Anticommutation bounds for the Kitaev–Ising model on a wheel of 6 with spokes to alternate sites

With Pauli matrices X, Y, Z on 7 sites, H is the sum of
ZᵢZⱼ + 3XᵢXⱼ on i–j = 1–7, 2–3, 5–6
ZᵢZⱼ + 3YᵢYⱼ on i–j = 1–6, 3–4, 5–7
4ZᵢZⱼ on i–j = 1–2, 3–7, 4–5
Bound its lowest eigenvalue E₀.

Bounds, including those on the stars' eigenvalues, are rounded outwards (lower ones down, upper ones up). Percentages come from the printed bounds.

The 15 terms alone give E₀ ≥ −6×1 − 6×3 − 3×4 = −36. If strings P anticommute in pairs, (Σ cP)² = Σ c². Split H into such groups, and add up their minima:
  3X₁X₇ + 3Y₁Y₆ + 4Z₁Z₂ ≥ −√34
  3X₂X₃ + 3Y₃Y₄ + 4Z₃Z₇ ≥ −√34
  3X₅X₆ + 3Y₅Y₇ + 4Z₄Z₅ ≥ −√34
  the 6 terms left, one by one, ≥ −6
So E₀ ≥ −6×1 − 3×√34 ≥ −23.493.

Or split H into stars, each with half of each of one site's bonds. Their lowest eigenvalues are at least −3.779 for {1,3,5,7}, −3.001 for {2,4} and −2.68 for {6}, so E₀ ≥ −23.798.

From above, take a stabilizer state with Z₁Z₇ = Z₂Z₃ = Z₅Z₆ = Z₁Z₆ = Z₃Z₄ = Z₁Z₂ = −1. Then Z₅Z₇ = Z₁Z₇·Z₅Z₆·Z₁Z₆ = −1, Z₃Z₇ = Z₁Z₇·Z₂Z₃·Z₁Z₂ = −1 and Z₄Z₅ = Z₂Z₃·Z₅Z₆·Z₁Z₆·Z₃Z₄·Z₁Z₂ = −1. The other 6 terms average 0, as each anticommutes with one of these (X₁X₇ with Z₁Z₆, X₂X₃ with Z₃Z₄, X₅X₆ with Z₁Z₆, Y₁Y₆ with Z₁Z₇, Y₃Y₄ with Z₂Z₃, Y₅Y₇ with Z₁Z₇). So E₀ ≤ −3×4 − 6×1 = −18.

Diagonalization certifies −21.55772 ≤ E₀ ≤ −21.55771. Relative to that upper bound, the groups are 9.0% off, the stars 10% and the stabilizer state 17%. A moment bound minimizes ⟨H⟩ requiring only ⟨O†O⟩ ≥ 0, for O in the span of 1 and:
  the 21 single Paulis (39 moments after symmetry): no gain over −36
  the 15 terms, knowing only which anticommute (Lovász): E₀ ≥ −22.723, 5.4% off
  the terms, with their true products (86 moments): E₀ ≥ −22.723, 5.4% off
  + all strings on a site or bond (233 moments): E₀ ≥ −22.036, 2.2% off
  + products of touching terms (382 moments, 0.2 s): E₀ ≥ −21.5669, 0.043% off
  + products of any two terms (595 moments, 0.7 s): E₀ ≥ −21.55772, <0.001% off

Uncertified means of each type of term:
term | Lovász | last relaxation | a ground state
ZZ on 1–7, 2–3, 5–6 | −0.885 | −0.840 | −0.840
XX | −0.466 | −0.404 | −0.404
ZZ on 1–6, 3–4, 5–7 | −0.885 | −0.840 | −0.840
YY | −0.466 | −0.404 | −0.404
ZZ on 1–2, 3–7, 4–5 | −0.753 | −0.771 | −0.771